A particle in a heptomino

· A B C
D E F ·
G · · ·

A to G are unit squares. Bound the lowest eigenvalue λ of the continuum −∇² in the lettered region, with ψ = 0 on its walls. Is the five-point finite-difference eigenvalue a bound here?

Bounds are rounded outwards (lower ones down, upper ones up). Gaps and percentages come from the printed bounds.

Enlarging the region lowers λ, so the enclosing 4×3 box gives λ ≥ π²(1/16 + 1/9) ≥ 1.713. Rounding it into a disc of the same area 7 also lowers it (Faber–Krahn), so λ ≥ 2.4048²π/7 ≥ 2.595. Along a wall-to-wall chord of length ℓ, the kinetic energy is at least π²/ℓ² per unit probability. Summed over the axis-parallel chords through a point, 1/ℓ² is 1/9 + 1/4 = 13/36 in A, B, D, E and F; 1/9 + 1 = 10/9 in C; 1/4 + 1 = 5/4 in G. So λ ≥ 13π²/36 ≥ 3.564.

The inscribed 2×2 rectangle ABEF gives λ ≤ π²/2 ≤ 4.935. A better trial state mixes the normalized ground states of three rectangles, each extended by zero: u₁ on ABEF (2×2, level 4.935), u₂ on ABC (3×1, level 10.97) and u₃ on DEF (3×1, level 10.97). Where they overlap, (∫uᵢuⱼ, ∫∇uᵢ·∇uⱼ) is (0.486, 1.74) for u₁u₂ and u₁u₃. These are rounded to the safe side, and ψ = 10u₁ + u₂ + u₃ has ∫ψ² ≥ 121.44 and ∫|∇ψ|² ≤ 585.04, so λ ≤ 4.818.

Hersch's method gives each shared edge its own number p, and adds p∫ψ² over that edge to the energy on one side and −p∫ψ² on the other, which changes nothing in total. Each square then separates into intervals with these Robin coefficients at their ends (∞ at walls), and λ is at least the lowest square's level. The table gives each interval's two coefficients and its ground state, with rounded constants and coordinates measured within the square, and adds up the exact levels, each rounded down.

square | x ends: ground state | y ends: ground state | level ≥
A | (∞, 0.1): sin(1.63x) | (−0.4, ∞): sin(1.26(1−y)) | 2.66 + 1.59 = 4.25
B | (−0.1, 2.4): sin(1.06(1−x) + 0.42) | (0.3, ∞): sin(1.74(1−y)) | 1.12 + 3.03 = 4.15
C | (−2.4, ∞): sinh(2.36(1−x)) | (∞, ∞): sin(πy) | −5.56 + 9.86 = 4.30
D | (∞, −1.4): sinh(1.14x) | (2.4, ∞): sin(2.36(1−y)) | −1.31 + 5.58 = 4.27
E | (1.4, 0): cos(0.967(1−x)) | (∞, 0.4): sin(1.79y) | 0.93 + 3.20 = 4.13
F | (0, ∞): cos(πx/2) | (∞, −0.3): sin(1.35y) | 2.46 + 1.82 = 4.28
G | (∞, ∞): sin(πx) | (∞, −2.4): sinh(2.36y) | 9.86 − 5.56 = 4.30

Hence λ ≥ 4.13, set by E. Subdividing tightens this. Each row below uses the optimal p on its grid for the lower bound, and Rayleigh–Ritz with piecewise biquadratic functions for the upper one. Graded parts grow as 1:3:5:… from both ends.

parts per side | numbers p | functions | lower | upper | gap/upper | time
1 | 7 | 15 | 4.20 | 4.58 | 8.3% | 8 ms
2 equal | 42 | 85 | 4.34 | 4.52 | 4.0% | 10 ms
4 equal | 196 | 393 | 4.419 | 4.499 | 1.8% | 30 ms
8 equal | 840 | 1681 | 4.457 | 4.493 | 0.80% | 80 ms
8 graded | 840 | 1681 | 4.472 | 4.490 | 0.40% | 90 ms
16 graded | 3472 | 6945 | 4.4843 | 4.4893 | 0.11% | 0.4 s

The certificate's 4.13 closes 61% of the gap between the chords' 3.564 and the upper bound 4.4893.

On a box, the five-point Laplacian always underestimates λ. On this region it gives, in floating point:

spacing | inner points | eigenvalue | verdict
1/2 | 15 | 4.4619 | too low
1/3 | 43 | 4.5153 | too high
1/4 | 85 | 4.5225 | too high
1/6 | 211 | 4.5182 | too high
1/8 | 393 | 4.5125 | too high
1/12 | 925 | 4.5050 | too high
1/16 | 1681 | 4.5008 | too high
1/24 | 3865 | 4.4965 | too high

It errs on both sides, so it is no bound of either kind.